The spectral gap from a supersymmetric partner

(a) On the line let W = −e^(−x) + 3 + 3e^x and H₋ = −d²/dx² + W² − W′. Its gap Δ is the slowest relaxation rate of the diffusion dX = −2W(X)dt + √2·dB. Bound Δ.
(b) As in (a), with W = −2e^(−x) + 3 + 3e^x.

Bounds are rounded outwards (lower ones down, upper ones up). Percentages come from the rounded numbers as printed.

(a) With Q = d/dx + W, H₋ = Q†Q annihilates the normalizable exp(−∫W). QQ† has the same spectrum without that zero, so Δ is the lowest level of H = QQ† = −d²/dx² + V, with V = W² + W′. Put y = e^(−x) > 0, so that y′ = −y and V = y² − 5y + 3 + 21/y + 9/y².

As H = H₋ + 2W′ and
  y(2W′ − 48/7) = 2y² − 48y/7 + 6 = 2(y − 12/7)² + 6/49 ≥ 0
the Bakry–Émery bound is Δ ≥ 48/7 > 6.85.

For real w(x), integrating ‖ψ′ + wψ‖² by parts gives H = A†A + U, with A = d/dx + w and U = V + w′ − w². As A†A ≥ 0, Δ ≥ inf U, and a number lies under U if the difference can be written with no negative term.

With w = by + a, U = (1 − b²)y² − (2ab + b + 5)y + 3 − a² + 21/y + 9/y², and inf U is largest near a = 3.25 and b = −1.00. For w = 3 − y,
  w′ = y and w² = y² − 6y + 9
  U = 2y − 6 + 21/y + 9/y²
  y²(U − 23/3) = 2y³ − 41y²/3 + 21y + 9 = 2y(y − 11/3)² + (y − 3)² + y/9 ≥ 0
so Δ ≥ 23/3 > 7.66.

With w = ky + b + a/y, U = (1 − k²)y² − (2bk + k + 5)y − 2ak − b² + 3 + (−2ab + a + 21)/y + (9 − a²)/y², and inf U is largest near a = 3.00, b = 2.43 and k = −1.00. For w = −y + 5/2 + 3/y,
  w′ = y + 3/y and w² = y² − 5y + 1/4 + 15/y + 9/y²
  U = y + 11/4 + 9/y
  y(U − 35/4) = y² − 6y + 9 = (y − 3)² ≥ 0
so Δ ≥ 35/4 = 8.75.

No orthogonality is needed for an upper bound on the partner. Take ψ = φ = y^(9/2) e^(−4y/3), so that ψ′/φ = 4y/3 − 9/2. Averaging over the normalized φ², ⟨yⁿ⁺¹⟩/⟨yⁿ⟩ = 3(n + 9)/8, so ⟨1/y²⟩ = 8/63, ⟨1/y⟩ = 1/3, ⟨y⟩ = 27/8 and ⟨y²⟩ = 405/32. Then
  kinetic = ⟨16y²/9 − 12y + 81/4⟩ = 45/2 − 81/2 + 81/4 = 9/4
  potential = ⟨y² − 5y + 3 + 21/y + 9/y²⟩ = 405/32 − 135/8 + 3 + 7 + 8/7 = 1551/224
and Δ ≤ 9/4 + 1551/224 = 2055/224 < 9.18.

So 8.75 ≤ Δ ≤ 9.18, a gap of 4.7% of Δ itself. Numerically (uncertified) Δ ≈ 9.114. On the same scale the lower bounds 6.85, 7.66 and 8.75 miss it by 25%, 16% and 4.0%, and the upper by 0.72%.

(b) Put y = e^(−x) > 0, so that y′ = −y and V = 4y² − 10y − 3 + 21/y + 9/y².

As H = H₋ + 2W′ and
  y(2W′ − 39/4) = 4y² − 39y/4 + 6 = 4(y − 39/32)² + 15/256 ≥ 0
the Bakry–Émery bound is Δ ≥ 39/4 = 9.75.

With w = ky + b + a/y, U = (4 − k²)y² − (2bk + k + 10)y − 2ak − b² − 3 + (−2ab + a + 21)/y + (9 − a²)/y², and inf U is largest near a = 3.00, b = 2.54 and k = −2.00. For w = −2y + 5/2 + 3/y,
  w′ = 2y + 3/y and w² = 4y² − 10y − 23/4 + 15/y + 9/y²
  U = 2y + 11/4 + 9/y
  y(U − 763/68) = 2y² − 144y/17 + 9 = 2(y − 36/17)² + 9/289 ≥ 0
so Δ ≥ 763/68 > 11.220.

Take ψ = φ = y^(25/4) e^(−3y), so that ψ′/φ = 3y − 25/4. Averaging over the normalized φ², ⟨yⁿ⁺¹⟩/⟨yⁿ⟩ = (2n + 25)/12, so ⟨1/y²⟩ = 48/161, ⟨1/y⟩ = 12/23, ⟨y⟩ = 25/12 and ⟨y²⟩ = 75/16. Then
  kinetic = ⟨9y² − 75y/2 + 625/16⟩ = 675/16 − 625/8 + 625/16 = 25/8
  potential = ⟨4y² − 10y − 3 + 21/y + 9/y²⟩ = 75/4 − 125/6 − 3 + 252/23 + 432/161 = 16531/1932
and Δ ≤ 25/8 + 16531/1932 = 45137/3864 < 11.682.

So 11.220 ≤ Δ ≤ 11.682, a gap of 4.0% of Δ itself. Numerically (uncertified) Δ ≈ 11.6285. On the same scale the lower bounds 9.750 and 11.220 miss it by 16% and 3.5%, and the upper by 0.46%.